Weighted clusters for the spin-1/2 Heisenberg model on the square-kagome lattice with the short diagonals of its octagons, J = (1, 1, 1, 1)

Spins 1/2 sit on the infinite square-kagome lattice with the short diagonals of its octagons. Its 2D cell has six sites (A1, A2, B1 to B4), and B2(1,0) is B2 shifted by (1,0) cells. Each cell's 20 bonds form four symmetry classes:
class 1, J₁ = 1: A1–B1, A1–B2, A1–B3, A1–B4, A2–B1, A2–B2(1,0), A2–B3(1,−1), A2–B4(0,−1) (making a connected net)
class 2, J₂ = 1: B1–B2, B1–B4(0,−1), B2–B3(0,−1), B3–B4 (making squares)
class 3, J₃ = 1: A1–A2, A1–A2(−1,0), A1–A2(0,1), A1–A2(−1,1) (short diagonals, making a connected net)
class 4, J₄ = 1: B1–B2(1,0), B1–B4, B2–B3, B3–B4(−1,0) (short diagonals, making squares)
H = Σ J Sᵢ·Sⱼ counts each bond once, with ħ = 1. Bound the ground-state energy per site, e.

Bounds are rounded outwards (lower ones down, upper ones up), and a tiny safety margin can shift even round values. Unless stated otherwise, gaps and percentages come from the printed numbers.

Let c₁, c₂, c₃, c₄ be the means of ⟨S·S⟩ over each class. Then e = (4/3)c₁ + (2/3)c₂ + (2/3)c₃ + (2/3)c₄. Adding angular momenta shows 4c₃ ≥ −3/2 on a four-arm star (A1, A2, A2(−1,0), A2(0,1), A2(−1,1)) and 4c₁ + 2c₂ + 2c₄ ≥ −2 on a square pyramid (A1, B1, B3, B2, B4). Multiplying by 1/6 and 1/3 and summing gives e ≥ −0.9167.

Any state bounds e from above. These repeat a unit along the given cell vectors, perhaps with commuting or disjoint gates on top, so that interval arithmetic can evaluate them on the infinite lattice.
optimized unit | repeated by | e ≤
six unentangled spins | (1,0) (0,1) | −0.5 + 10⁻⁶
six spins with 20 commuting gates exp(−iθSᶻSᶻ), one a bond, in local axes | (1,0) (0,1) | −0.6547
one 16-site and one 2-site cluster | (1,1) (1,−2) | −0.6163
one 12-site cluster joined by three 4-site gates | (1,1) (1,−1) | −0.6742

For Anderson's cluster bound, spread one cell's total couplings, 8 for c₁, 4 for c₂, 4 for c₃ and 4 for c₄, over the matching terms in a cluster, to make an operator W. Averaged over its symmetry copies, ⟨W⟩ = 6e in the ground state, so e ≥ λ/6 for its lowest eigenvalue λ. The weights can be tuned, and other terms added with weights that cancel over equivalent places, since neither changes that average. These are six of 50 clusters tried with tuned weights, each the best trade-off of bound and simplicity in its size range, except V, picked as a weaker contrast:
I, B1 with its six neighbours: B1, A1, A2, B2, B4(0,−1), B4, B2(1,0)
II, B1 with its six neighbours and two further sites: B1, A1, A2, B2, B4(0,−1), B4, B2(1,0), A1(0,−1), A2(−1,0)
III, B1 with its six neighbours and four further sites: B1, A1, A2, B2, B4(0,−1), B4, B2(1,0), A1(0,−1), A2(−1,0), A1(1,0), A2(0,1)
IV, a triangle with ten of its twelve neighbours: A1, A2, B1, B2, B4(0,−1), A1(0,−1), A2(−1,0), B4, B2(1,0), A1(1,0), A2(0,1), A1(1,−1), A2(−1,1)
V, A1 with its eight neighbours and four further sites: A1, B1, B2, B3, B4, A2, A2(−1,0), A2(0,1), A2(−1,1), B1(0,1), B2(0,1), B3(0,−1), B4(0,−1)
VI, a triangle with ten of its twelve neighbours and one further site: A1, A2, B1, B2, B4(0,−1), B3(0,−1), A1(0,−1), A2(−1,0), B4, B2(1,0), A1(1,0), A2(0,1), A1(1,−1), A2(−1,1)

The table has certified lower bounds on e, with the number of free weights in brackets. The gap is from a row's best bound to the best trial state's energy, relative to that energy's magnitude, 0.6742.
cluster | sites | bonds by class | equal weights | tuned weights | added pair terms | added four-site terms | gap | seconds
I | 7 | 6+2+1+2 | −1.0279 | −1.0001 (2) | none free | none free | 48% | <0.1
II | 9 | 8+2+4+2 | −0.8810 | −0.8524 (5) | −0.8503 (7) | −0.8484 (31) | 26% | 0.3
III | 11 | 10+2+7+2 | −0.8479 | −0.8053 (8) | −0.7959 (13) | −0.7927 (67) | 18% | 4
IV | 13 | 10+2+9+2 | −0.8698 | −0.7861 (9) | −0.7707 (22) | not run | 14% | 2
V | 13 | 12+8+4+2 | −0.9809 | −0.8419 (4) | −0.8398 (6) | not run | 25% | 0.7
VI | 14 | 12+4+9+2 | −0.8671 | −0.7809 (11) | −0.7699 (28) | not run | 14% | 4
On VI, tuned weights close 45% of the gap from −0.8671 and added pair terms 5.7%. The 11 sites of III beat the 13 of V by 0.0471.

Number the sites of VI from 1 to 14. Each row's terms share its weight evenly.
for | terms | equal weight | mean in a ground state of that W | tuned weight
c₁ | 1–3, 2–3 | 4/3 | 0.069 | 3.67
c₁ | 1–4, 2–5 | 4/3 | −0.192 | 1.5
c₁ | 1–9, 2–10 | 4/3 | −0.166 | 1.48
c₁ | 4–8, 5–7 | 4/3 | −0.099 | 0.58
c₁ | 6–7, 6–8 | 4/3 | −0.032 | 0.36
c₁ | 9–12, 10–11 | 4/3 | −0.070 | 0.41
c₂ | 3–4, 3–5 | 2 | −0.213 | 3.75
c₂ | 4–6, 5–6 | 2 | −0.450 | 0.25
c₃ | 1–2 | 4/9 | −0.121 | 0.99
c₃ | 1–8, 2–7 | 8/9 | −0.173 | 1.02
c₃ | 1–12, 2–11 | 8/9 | −0.208 | 0.96
c₃ | 1–14, 2–13 | 8/9 | −0.518 | 0.83
c₃ | 7–8 | 4/9 | −0.622 | 0.11
c₃ | 11–12 | 4/9 | −0.618 | 0.09
c₄ | 3–9, 3–10 | 4 | −0.455 | 4
Equal weights let c₁ be −0.192 on 1–4 but 0.069 on the equivalent 1–3. Tuning gives these two terms the weights 0.75 and 1.8, and both means become −0.055 in a mixture of the tuned W's lowest states. For total Sᶻ = 0, 1, 2, 3, 4, W's lowest levels are −4.6857, −4.6846, −4.5907, −4.4159, −4.1333, and no other sector goes below the least of them. With these rounded weights, interval Cholesky factorization proves W ≥ −4.6858, so e ≥ −0.7810. The table's −0.7809 comes from a separate certificate, with the weights tuned to seven decimals.

That optimum still tells apart operators that the lattice makes equivalent. Added terms equalize the sets (a), (b) and (c) in turn, each the best of up to four tried, using eight of the 17 further free weights.
set | added terms | mean just before its turn | weight
(a) | S·S on 1–10, 2–9 | 0.074 | 0.45
(a) | S·S on 3–11, 3–12 | 0.057 | −0.02
(a) | S·S on 4–14, 5–13 | 0.023 | −0.03
(a) | S·S on 9–11, 10–12 | −0.101 | −0.4
(b) | S·S on 1–5, 2–4 | 0.049 | 0.39
(b) | S·S on 1–6, 2–6 | 0.017 | 0.11
(b) | S·S on 3–7, 3–8 | 0.031 | −0.09
(b) | S·S on 4–7, 5–8 | −0.033 | −0.46
(b) | S·S on 9–14, 10–13 | 0.012 | 0.05
(c) | S·S on 1–7, 2–8 | 0.230 | −0.44
(c) | S·S on 11–13, 12–14 | 0.245 | 0.44
The 15 earlier weights are now 4.02, 1.49, 1.46, 0.51, 0.14, 0.38, 3.95, 0.05, 1.14, 0.98, 1, 0.93, −0.02, −0.03, 4. With this rounding, W ≥ −4.6274, so e ≥ −0.7713, a gain of 0.0097. With unrounded weights, the three steps bring 60%, 30% and 10% of the gain. The table's −0.7699 comes from a separate certificate, with all 28 free weights tuned to seven decimals.

The best lower bound is the table's entry for VI with added pair terms, whose certificate isn't printed. So −0.7699 ≤ e ≤ −0.6742, which is 0.1742 to 0.2699 below the unentangled state's −0.5.
uncertified mean | optimum of cluster VI | best trial state | difference × coefficient in e
c₁ | −0.0367 | −0.0269 | 0.0131
c₂ | −0.3609 | −0.3235 | 0.0249
c₃ | −0.3566 | −0.3136 | 0.0287
c₄ | −0.3638 | −0.3204 | 0.0289
The last column adds up to 0.0956, which differs from cluster VI's gap of 0.0957 owing to rounding.

Retuning cluster IV, without added terms, at other values of J₃ gives these bounds, beside its uncertified means:
J₃ | e ≥ | c₁ | c₂ | c₃ | c₄
0.25 | −0.6237 | −0.11 | −0.32 | −0.27 | −0.32
0.5 | −0.6743 | −0.08 | −0.34 | −0.32 | −0.34
0.75 | −0.7293 | −0.07 | −0.35 | −0.34 | −0.35
1.25 | −0.8441 | −0.06 | −0.36 | −0.35 | −0.36
1.5 | −0.9029 | −0.05 | −0.36 | −0.35 | −0.36
2 | −1.0223 | −0.04 | −0.37 | −0.36 | −0.37
Used as a trial state at another J₃, the original ground state has energy e + ((2/3)c₃)(J₃ − 1), which can't be below that row's bound. Since e ≤ −0.6742, J₃ = 2 gives c₃ ≥ (−1.0223 + 0.6742)/(2/3) ≥ −0.523 and J₃ = 0.25 gives c₃ ≤ (−0.6237 + 0.6742)/(−0.5) ≤ −0.101.